Stretching zero-point energy of methanethiol

Consider the 5 bonds of methanethiol (SMILES CS), leaving out all other motion: 1 is C–S (1.829 Å, a = 1.58 Å⁻¹); 2 and 3 are C–H (1.100 Å, a = 1.96 Å⁻¹); 4 is C–H (1.099 Å, a = 1.93 Å⁻¹); 5 is S–H (1.353 Å, a = 1.75 Å⁻¹). With Δrᵢ a bond's extension and aᵢ its Morse parameter, let xᵢ = aᵢΔrᵢ ∈ ℝ, pᵢ = −i∂/∂xᵢ and yᵢ = 1 − exp(−xᵢ). Wilson's kinetic matrix and B3LYP/def2-SVP force constants, rounded and without couplings under 0.4%, give symmetric matrices g and f. In cm⁻¹, H = p·gp + y·fy, with

p·gp = 4.82p₁² + 69.7(p₂² + p₃²) + 67.5p₄² + 52.8p₅² − 3.2(p₁p₂ + p₁p₃) − 2.4p₁p₄ − 0.35p₁p₅ − 3.7p₂p₃ − 3.4(p₂p₄ + p₃p₄),
y·fy = 31800y₁² + 34900(y₂² + y₃²) + 36400y₄² + 33700y₅² + 1200(y₁y₂ + y₁y₃) + 870y₁y₄ + 340y₂y₃ − 300y₄y₅.

Bound its lowest eigenvalue E. All claims are about this model, not about experiment.

Bounds, including any figure marked "at least", are rounded outwards (lower ones down, upper ones up); within lower bounds, ε and d·η/2 are rounded up, and the bonds' energies down. The percentages below come from the printed numbers.

Uncoupled, each bond would be a Morse oscillator with energy √(gᵢᵢfᵢᵢ) − gᵢᵢ/4, in all 390.300 + 2·1542.232 + 1550.607 + 1320.727 = 6346.098. Since |2gᵢⱼpᵢpⱼ| ≤ ε(gᵢᵢpᵢ² + gⱼⱼpⱼ²) for ε = |gᵢⱼ|/√(gᵢᵢgⱼⱼ), and likewise for f, paying for the cross terms leaves the shares (0.746, 0.86, 0.86, 0.883, 0.989) of the gᵢᵢ and (0.949, 0.976, 0.976, 0.982, 0.995) of the fᵢᵢ. So E ≥ 328.51 + 2·1413.91 + 1444.71 + 1310.19 = 5911.23, and with one quantum in bond 1 the next level is at least 6562.86.

Completing a square with any vector field F(x) gives p·gp ≥ div F − F·g⁻¹F. Take F = N(y − η) for a matrix N with diagonal d, so that div F = Σdᵢ(1 − yᵢ), and put η = f⁻¹d/2. What remains is a quadratic form, and

E ≥ tr N − d·η/2 whenever f − Nᵀg⁻¹N ⪰ 0.

For N = diag(310.3, 1487.7, 1487.7, 1497.8, 1326.2) that matrix has the pivots 11400, 2560, 1970, 360, 6.83, and E ≥ 6109.7 − 60.60. The choice N = √(gf) makes the matrix vanish. Its trace is half the sum of the harmonic frequencies 774.8, 2667.8, 3047.9, 3152.7, 3170.2, which before their rounding is at least 6406.681. It has d = (387.79, 1558.97, 1558.97, 1567.02, 1333.92) and η = (0.00497, 0.0221, 0.0221, 0.0215, 0.0199), whose unrounded values give d·η/2 ≤ 65.628.

From above, take the product of exp(−bᵢ(1 − mᵢ)xᵢ + bᵢyᵢ), with b = (81.23, 22.38, 22.38, 23.22, 25.26) and means ⟨y⟩ = m = (0.00503, 0.0222, 0.0222, 0.0216, 0.0199). Its energy is 3140.38 (kinetic) + 3140.23 (variances) + 65.93 (m·fm). Ritz's method multiplies it by polynomials in y. Each distance below is to the best opposite bound, 6341.07351 or 6341.07396, relative to the anharmonic correction 65.628.

method | bound | distance | time
N diagonal | ≥ 6049.10 | 445% | 30 ms
N on bonds that meet (19 entries) | ≥ 6335.1 | 9.1% | 30 ms
N full (25 entries) | ≥ 6341.053 | 0.032% | 9 ms
degree 0 (1 function) | ≤ 6346.6 | 8.4% | 60 ms
degree 2 (21 functions) | ≤ 6341.19 | 0.18% | 50 ms
degree 4 (126 functions) | ≤ 6341.0749 | 0.0021% | 40 ms
degree 6 (462 functions) | ≤ 6341.07396 | 0.00069% | 40 ms

Temple's inequality, with the variance 0.09901 at degree 6 and the next level's bound 6562.86, gives E ≥ 6341.07351. That beats the full N. So 6341.07351 ≤ E ≤ 6341.07396 for methanethiol, and the uncoupled value is too high by at least 5.0.

Forcing some entries of N to zero, and maximizing its trace again, shows what the 5 kinds of pair with the largest |NᵢⱼNⱼᵢ| are worth; the loss is the fall in the lower bound. Couplings are relative to the geometric mean of the diagonal, and the correlation of the y's is the Ritz state's.

pairs | bonds | in g | in f | correlation | loss
(2,4) (3,4) | C–H, C–H | −0.025 | 0 | −0.012 | 54
(2,3) | C–H, C–H | −0.027 | 0.005 | −0.016 | 34
(1,2) (1,3) | C–S, C–H | −0.087 | 0.018 | −0.043 | 79
(1,4) | C–S, C–H | −0.067 | 0.013 | −0.033 | 42
(1,5) | C–S, S–H | −0.011 | 0 | −0.005 | 5.8

For other masses, recalculate the full N, and the Ritz value at degree 6 with b and m adapted to the new g. A deuteron on bond 2 makes g₂₂ = 37.6 and 5933.465 ≤ E ≤ 5933.491. A deuteron on bond 4 makes g₄₄ = 36.37 and 5931.024 ≤ E ≤ 5931.049. A deuteron on bond 5 makes g₅₅ = 27.21 and 5971.136 ≤ E ≤ 5971.157. In this model deuterium therefore prefers bond 4 (C–H), by at least 2.4 cm⁻¹.

Gaps and ratios use the printed bounds unless stated. Intermediate decimals and uncertified values are each rounded from full precision. The final lower bound is from Temple's inequality.